Be³⁺ in a slab of width 0.85 and in an electric field of 50: a moment bootstrap for the energy, and which identities to add

An electron moves at distance r from a nucleus of charge 4 fixed at the origin. An electric field of 50 is parallel to z. A hard wall confines it to −0.25 ≤ z ≤ 0.6. E is the ground-state energy. In atomic units
  H = −∇²/2 + V, with V = 50z − 4/r.
A large variational calculation gives E ≈ −0.0172 (computed). The task is to prove a lower bound without a basis set.

The configurations are |z| ≤ r with −0.25 ≤ z ≤ 0.6. The lowest state is unique and has no nodes, so it is a function of r and z. With Δ = ∇²,
  |∇r|² = 1, |∇z|² = 1, ∇r·∇z = z/r, Δr = 2/r, Δz = 0.

Let ψ be the lowest state, ⟨X⟩ the mean of X with weight |ψ|², and g = ∇ ln ψ. For any function f, ⟨f(H − E)⟩ = 0, which after integrating by parts reads
  ⟨f|g|²/2 + f(V − E) − Δf/4⟩ = 0.
For any vector field Y, integrating by parts gives
  ⟨Y·g + div Y/2⟩ = 0,
where div(h∇v) = ∇h·∇v + hΔv. Here Y and ∇f must stay bounded near the charges, have no jumps, and grow at most like a power, so that no boundary term is left. The bootstrap keeps a few of these identities, forgets that they come from a wave function, and allows any probability distribution of the configuration and of g that satisfies them. The bound is the lowest energy of any allowed distribution. An identity that this distribution already satisfies can't improve it alone. One that it violates may not either, if other distributions tie with it. To prove a bound, add the identities with multipliers, so that f and Y become sums. Completing the square in g gives
  ⟨f(V − E) − Δf/4 + div Y/2 − |Y|²/(2f)⟩ ≤ 0, provided that f ≥ 0.
So if the function in these brackets is nowhere negative with E₀ in place of E, then (E − E₀)⟨f⟩ ≥ 0, and E ≥ E₀. “Proved” means that this was verified rigorously for all configurations by Bernstein subdivision. Proved bounds are rounded down, and the gaps and their percentages come from the bounds and E as printed. Limits are for ε → 0⁺, and a vanishing probability can still add to a mean that is large there. The distributions are rounded, so they meet even the kept identities only to within about 3% of their terms.

Each round scans a list of 28 simple identities for single additions, taking each f with its matching Y. It also looks for groups, by adding all the identities up to some degree and, if they gain, dropping the least useful in turn. It sets aside additions that gain too little, are numerically doubtful, or would bring more than 6 new identities or 17 in all. Of the rest it keeps the one with the largest estimate of ln(old gap/new gap)/(n + 1), even if another has a better bound. Here n is the number of identities added, and the gap is to the computed E. Any other additions shown are picked afterwards, and only if their bounds are worse and don't nearly tie. The tests on the distributions also come afterwards, and play no part in the choice.

Start with (1) and (2):
  (1) f = 1: ⟨|g|²⟩/2 + 50⟨z⟩ − 4⟨1/r⟩ − E = 0.
  (2) Y = ∇r: ⟨∇r·g⟩ + ⟨1/r⟩ = 0.
With f = 1 and Y = 4∇r, E ≥ −21 is proved, which leaves a gap of 21 to the computed E.
The allowed distribution with the lowest energy is about this one (computed), which no wave function has:
  probability 1 at r = 0.25, z = −0.25 (at the wall, along −z), with g = −4∇r

Round 1. Some of the candidate identities, tested on this distribution with E = −21:
  (3) Y = z³∇r: ⟨z³∇r·g⟩ + 5⟨z³/r⟩/2 = 0.
    Here the left side is 0.063 − 0.156 ≈ −0.093.
  (4) Y = z∇z: ⟨z∇z·g⟩ + 1/2 = 0.
    Here the left side is −1.00 + 0.50 ≈ −0.50.
  (5) f = z³: ⟨z³|g|²⟩/2 − 3⟨z⟩/2 − 4⟨z³/r⟩ + 50⟨z⁴⟩ − E⟨z³⟩ = 0.
    Here the left side is −0.125 + 0.375 + 0.250 + 0.195 − 0.328 ≈ 0.367.
  (6) f = r: ⟨r|g|²⟩/2 − ⟨1/r⟩/2 − 4 + 50⟨rz⟩ − E⟨r⟩ = 0.
    Here the left side is 2.00 − 2.00 − 4.00 − 3.13 + 5.25 ≈ −1.88.
  (7) Y = r∇r: ⟨r∇r·g⟩ + 3/2 = 0.
    Here the left side is −1.00 + 1.50 ≈ 0.50.
  (8) Y = ∇z: ⟨∇z·g⟩ = 0.
    Here the left side is 4.00.
Adding identities to those kept so far would give (computed):
  (4): no gain (meaning under about 1% of what is left to gain)
  (6) and (7): no gain
  (8): no gain
  (3) and (5): E ≥ −8.0
Keep (3) and (5). Leaving one of them out would give, for example (computed):
  (3) alone: no gain
  (5) alone: E ≥ −18.5
With f = 1 + 35z³ and Y = (4 + 60z³)∇r, E ≥ −8.1 is proved, which leaves a gap of 8.1.

Round 2. Some of the candidate identities:
  (9) Y = z∇r: ⟨z∇r·g⟩ + 3⟨z/r⟩/2 = 0.
  (10) f = z: ⟨z|g|²⟩/2 + 50⟨z²⟩ − 4⟨z/r⟩ − E⟨z⟩ = 0.
  (11) f = z²: ⟨z²|g|²⟩/2 − 1/2 − 4⟨z²/r⟩ + 50⟨z³⟩ − E⟨z²⟩ = 0.
  (12) Y = z³∇z: ⟨z³∇z·g⟩ + 3⟨z²⟩/2 = 0.
  (13) Y = z²∇r: ⟨z²∇r·g⟩ + 2⟨z²/r⟩ = 0.
Adding identities to those kept so far would give (computed):
  (9): no gain
  (8), (10), (11), (12) and (13): E ≥ −4.3
  (8): no gain
  (6) and (7): no gain
  (9) and (10): no gain
Keep (8), (10), (11), (12) and (13). Leaving one of them out would give, for example (computed):
  (8), (10), (11) and (12) alone: E ≥ −5.2
  (8), (10), (11) and (13) alone: E ≥ −5.1
With f = 1 − 0.4z − 8z² + 27z³ and Y = (4.02 − 16z² + 70z³)∇r + (0.6 + 40z³)∇z, E ≥ −4.5 is proved, which leaves a gap of 4.5.
One more round was tried, but did not end in a better proved bound.

With 9 identities, the gap is 21% of the first one.